Sums of squares for a spin-½ chain with XXZ and ZZZ terms

Each site n ∈ ℤ has a spin ½, with Pauli matrices Xₙ, Yₙ, Zₙ, and

H = Σₙ [−XₙXₙ₊₁Zₙ₊₂ + 0.25 ZₙZₙ₊₁Zₙ₊₂].

Bound the ground-state energy per site, e, by writing H as a constant plus squares.

Bounds are rounded outwards (lower ones down, upper ones up), but values after ≈ are rounded to the nearest. Gaps come from the printed numbers, unless stated otherwise.

Term by term, e ≥ −1.25. Anticommuting terms do better, with a term shared among its translates where that helps: (−(1/3)X₁X₂Z₃ − (1/3)X₂X₃Z₄ − (1/3)X₃X₄Z₅)² = 1/3, which leaves 0.25Z₁Z₂Z₃, so e ≥ −0.25 − √(1/3) ≥ −0.828.

A square A†A has a nonnegative mean, and a Pauli string's lies in [−1, 1]. Write ≃ for equality once summed over translates.
A = 8 − 5X₁X₂Z₃ − 3X₂X₃Z₄ + 2Z₂Z₃Z₄ − 3X₃X₄Z₅ has A†A = 111 + 12Y₂Y₃ − 80X₁X₂Z₃ − 48X₂X₃Z₄ + 32Z₂Z₃Z₄ − 48X₃X₄Z₅ + 12Z₂Y₃Y₄Z₅ ≃ 111 + 12Y₁Y₂ − 176X₁X₂Z₃ + 32Z₁Z₂Z₃ + 12Z₁Y₂Y₃Z₄.
B = 9Y₂Y₃ − 5Y₁Y₃ − 4X₂X₃Z₄ + 6Z₂Z₃Z₄ + 4X₃X₄Z₅ has B†B = 174 − 90Y₁Y₂ + 48Y₂Y₃ − 108X₂X₃Z₄ + 72Z₂Z₃Z₄ − 48Z₂Y₃Y₄Z₅ ≃ 174 − 42Y₁Y₂ − 108X₁X₂Z₃ + 72Z₁Z₂Z₃ − 48Z₁Y₂Y₃Z₄.
The summand of H is then ≃ (1/203) A†A + (1/812) B†B − 309/406 − (3/406) Y₁Y₂ + (3/812) Z₁Z₂Z₃, so e ≥ −309/406 − 3/406 − 3/812 = −627/812 ≈ −0.7722.

Matrix-product states of bond dimension χ give e ≤ −0.586 (χ = 2), −0.640 (χ = 4), −0.649 (χ = 8), −0.650 (χ = 16) and −0.651 (χ = 32). From its unrounded means, the best has ⟨A†A⟩ = 15.6 and ⟨B†B⟩ = 32. With their weights these contribute 0.077 + 0.039 = 0.116 to its excess of about 0.121 over −627/812, and the leftover strings the rest. The best product state found has −0.444, which puts the correlation energy at about 0.207. Gaps to −0.651 below are fractions of that.

A semidefinite program finds the best squares built from all strings, of limited length, in a window of sites, with leftover terms of H bounded by their size:

most factors | most sites spanned | window | strings | e ≥ | gap | time
1 | 1 | 4 | 13 | −1.25 | 289% | 0.01 s
1 | 1 | 12 | 37 | −1.25 | 289% | 0.01 s
2 | 2 | 4 | 40 | −0.884 | 113% | 0.02 s
2 | 2 | 10 | 112 | −0.884 | 113% | 0.04 s
2 | 3 | 6 | 100 | −0.761 | 53% | 0.03 s
3 | 3 | 4 | 112 | −0.772 | 58% | 0.02 s
3 | 3 | 6 | 208 | −0.75001 | 48% | 0.07 s
2 | 3 | 10 | 184 | −0.749 | 47% | 0.06 s
3 | 3 | 8 | 304 | −0.710 | 29% | 0.2 s
3 | 3 | 12 | 496 | −0.704 | 26% | 1 s
3 | 4 | 6 | 397 | −0.75001 | 48% | 0.2 s
4 | 4 | 6 | 640 | −0.75001 | 48% | 0.9 s
4 | 4 | 8 | 1024 | −0.690 | 19% | 10 s

So −0.690 ≤ e ≤ −0.651. The lower bound comes from the row (4, 4, 8), by a separate certificate that is not printed. The row (3, 3, 8) falls from −0.710 to −0.716 when the squares may not use XₙZₙ₊₁ anywhere, −0.716 without YₙZₙ₊₁, −0.716 without Xₙ, −0.714 without XₙZₙ₊₂, −0.714 without XₙXₙ₊₁Yₙ₊₂ and −0.713 without ZₙYₙ₊₁Zₙ₊₂. Dropping Zₙ or ZₙZₙ₊₁ alone widens its unrounded gap by under 2%. Other strings, which it uses no more than these, were not tested.

uncertified mean | best row's optimum | trial state
XₙXₙ₊₁Zₙ₊₂ | 0.521 | 0.489
ZₙZₙ₊₁Zₙ₊₂ | −0.675 | −0.648
YₙYₙ₊₁ | 0.518 | 0.476
ZₙYₙ₊₁Yₙ₊₂Zₙ₊₃ | 0.518 | 0.476